XY triangular-lattice fragment of five spins with a mode that reaches two spins

With Pauli matrices X, Y, Z, and no cut-off on the quanta, whose energy is the unit,
H = h + a†a + gV(a + a†), g = 0.5,
h = 0.5(Z₁ + Z₂ + Z₃ + Z₄ + Z₅) − 0.25(X₁X₂ + Y₁Y₂ + X₂X₃ + Y₂Y₃ + X₂X₅ + Y₂Y₅ + X₃X₄ + Y₃Y₄ + X₃X₅ + Y₃Y₅ + X₄X₅ + Y₄Y₅),
V = Z₂ + Z₄.
Enclose the lowest energy E.

Bounds, which may include a small safety margin, are rounded outwards (lower ones down, upper ones up). Gaps come from the printed numbers.

h has the lowest level −2.821. With |A|² = A†A, dropping |a + gV|² leaves h − 0.25V² ≥ −3.5271, where
V² = 2 + 2Z₂Z₄.
The bound ignores the commutators
C = [h, V] = 0.5i(X₁Y₂ − Y₁X₂ − X₂Y₃ + Y₂X₃ − X₂Y₅ + Y₂X₅ + X₃Y₄ − Y₃X₄ − X₄Y₅ + Y₄X₅),
D = [V, C] = X₁X₂ + Y₁Y₂ + X₂X₃ + Y₂Y₃ + X₂X₅ + Y₂Y₅ + X₃X₄ + Y₃Y₄ + X₄X₅ + Y₄Y₅,
C†C = 2.5 − 0.5(Z₁Z₂ − X₁X₃ − Y₁Y₃ − X₁X₅ − Y₁Y₅ + Z₂Z₃ + Z₂Z₅ + Z₃Z₄ + Z₄Z₅) + X₂X₄ + Y₂Y₄ + X₃X₅ + Y₃Y₅ + 0.5(X₁Y₂X₃Y₄ − X₁Y₂Y₃X₄ − Y₁X₂X₃Y₄ + Y₁X₂Y₃X₄ − X₁Y₂X₄Y₅ + X₁Y₂Y₄X₅ + Y₁X₂X₄Y₅ − Y₁X₂Y₄X₅ − X₂X₃Y₄Y₅ − X₂Y₃Y₄X₅ − Y₂X₃X₄Y₅ − Y₂Y₃X₄X₅) + X₂Y₃X₄Y₅ + Y₂X₃Y₄X₅.

Eigenstates have ⟨[H, Va]⟩ = ⟨(C − V)a − gV²⟩ = 0. Adding cg times this and its adjoint turns the square into |a + g(1 − c)V − gcC|², and leaves h − g²[(1 + c²)V² − c(1 − c)D + c²C†C]. Its lowest level, a lower bound on E for any c, is at least −3.5110 at c = 0.02, −3.5039 at 0.03, −3.5026 at 0.05, −3.5101 at 0.1 and −3.5226 at 0.15 (near the best of eleven values tried, 8 ms in all). For c = 0.05 the operator is
h − 0.250625V² + 0.011875D − 0.000625C†C = −0.5028125 + 0.5(Z₁ + Z₂ + Z₃ + Z₄ + Z₅) − 0.238125(X₁X₂ + Y₁Y₂ + X₂X₃ + Y₂Y₃ + X₂X₅ + Y₂Y₅ + X₃X₄ + Y₃Y₄ + X₄X₅ + Y₄Y₅) + 0.0003125(Z₁Z₂ − X₁X₃ − Y₁Y₃ − X₁X₅ − Y₁Y₅ + Z₂Z₃ + Z₂Z₅ + Z₃Z₄ + Z₄Z₅) − 0.000625(X₂X₄ + Y₂Y₄) − 0.50125Z₂Z₄ − 0.250625(X₃X₅ + Y₃Y₅) − 0.0003125(X₁Y₂X₃Y₄ − X₁Y₂Y₃X₄ − Y₁X₂X₃Y₄ + Y₁X₂Y₃X₄ − X₁Y₂X₄Y₅ + X₁Y₂Y₄X₅ + Y₁X₂X₄Y₅ − Y₁X₂Y₄X₅ − X₂X₃Y₄Y₅ − X₂Y₃Y₄X₅ − Y₂X₃X₄Y₅ − Y₂Y₃X₄X₅) − 0.000625(X₂Y₃X₄Y₅ + Y₂X₃Y₄X₅).

The adiabatic bound works with the coordinate q = (a + a†)/2 instead. The zero-point energy of an oscillator of frequency κ gives a†a ≥ (1 − κ²)q² − (1 − κ)/2, and what is left can be minimized at each q. The lowest level of h + qV is concave in q, so it lies above its chords, and its slope is at most 2 in size. At q = −1.2, −1, …, 1.2 it is at least −3.446, −3.142, −2.871, −2.644, −2.478, −2.596, −2.821, −3.082, −3.373, −3.701, −4.101, −4.501, −4.901. With κ = 0.25 the worst piece is −2.501 − 2q + 0.9375q² − 0.375, at q ≈ 1.067, so E ≥ −3.943. A finer and wider grid gives −3.9417 at κ = 0.25, and a coherent state at q = 1 gives E ≤ −3.499.

Ritz gives −3.191 with 1 quantum, −3.360 with 2, −3.488 with 4 and −3.4999920 with 8. From below, E ≥ x if every 32×32 pivot Fₙ = h + n − x − (n + 1)g²VFₙ₊₁⁻¹V is positive, where a completed square shows Fₙ ≥ n/2 for large n. With that and Ritz at 18 quanta, E is in [−3.5000001, −3.4999999] (30 ms). Relative to the shift from h's level (≈ 0.679) the gaps are 4.0% (square), 0.38% (commutator) and 65% (adiabatic).

uncertified means | h | V² | D | C†C
lowest level at c = 0 | −2.74 | 3.15 | 3.44 | 4.45
at c = 0.05 | −2.50 | 4.00 | 0 | 0
Ritz state, with ⟨a†a⟩ ≈ 1.0 | −2.50 | 4.00 | 0 | 0

As g varies, with the lower bounds on the left:
g | square | commutator (c) | adiabatic (κ) | E | coherent state
0.125 | −2.860 | −2.854 (0.2) | −2.988 (0.82) | [−2.850, −2.849] | −2.844
0.25 | −2.980 | −2.958 (0.2) | −3.192 (0.65) | [−2.942, −2.941] | −2.924
0.375 | −3.197 | −3.153 (0.15) | −3.467 (0.35) | [−3.120, −3.119] | −3.088
0.5 | −3.528 | −3.503 (0.05) | −3.942 (0.25) | [−3.501, −3.499] | −3.499
0.75 | −4.750 | −4.750 (0) | −5.223 (0.1) | [−4.750, −4.749] | −4.749
1 | −6.500 | −6.500 (0) | −6.986 (0.05) | [−6.500, −6.499] | −6.499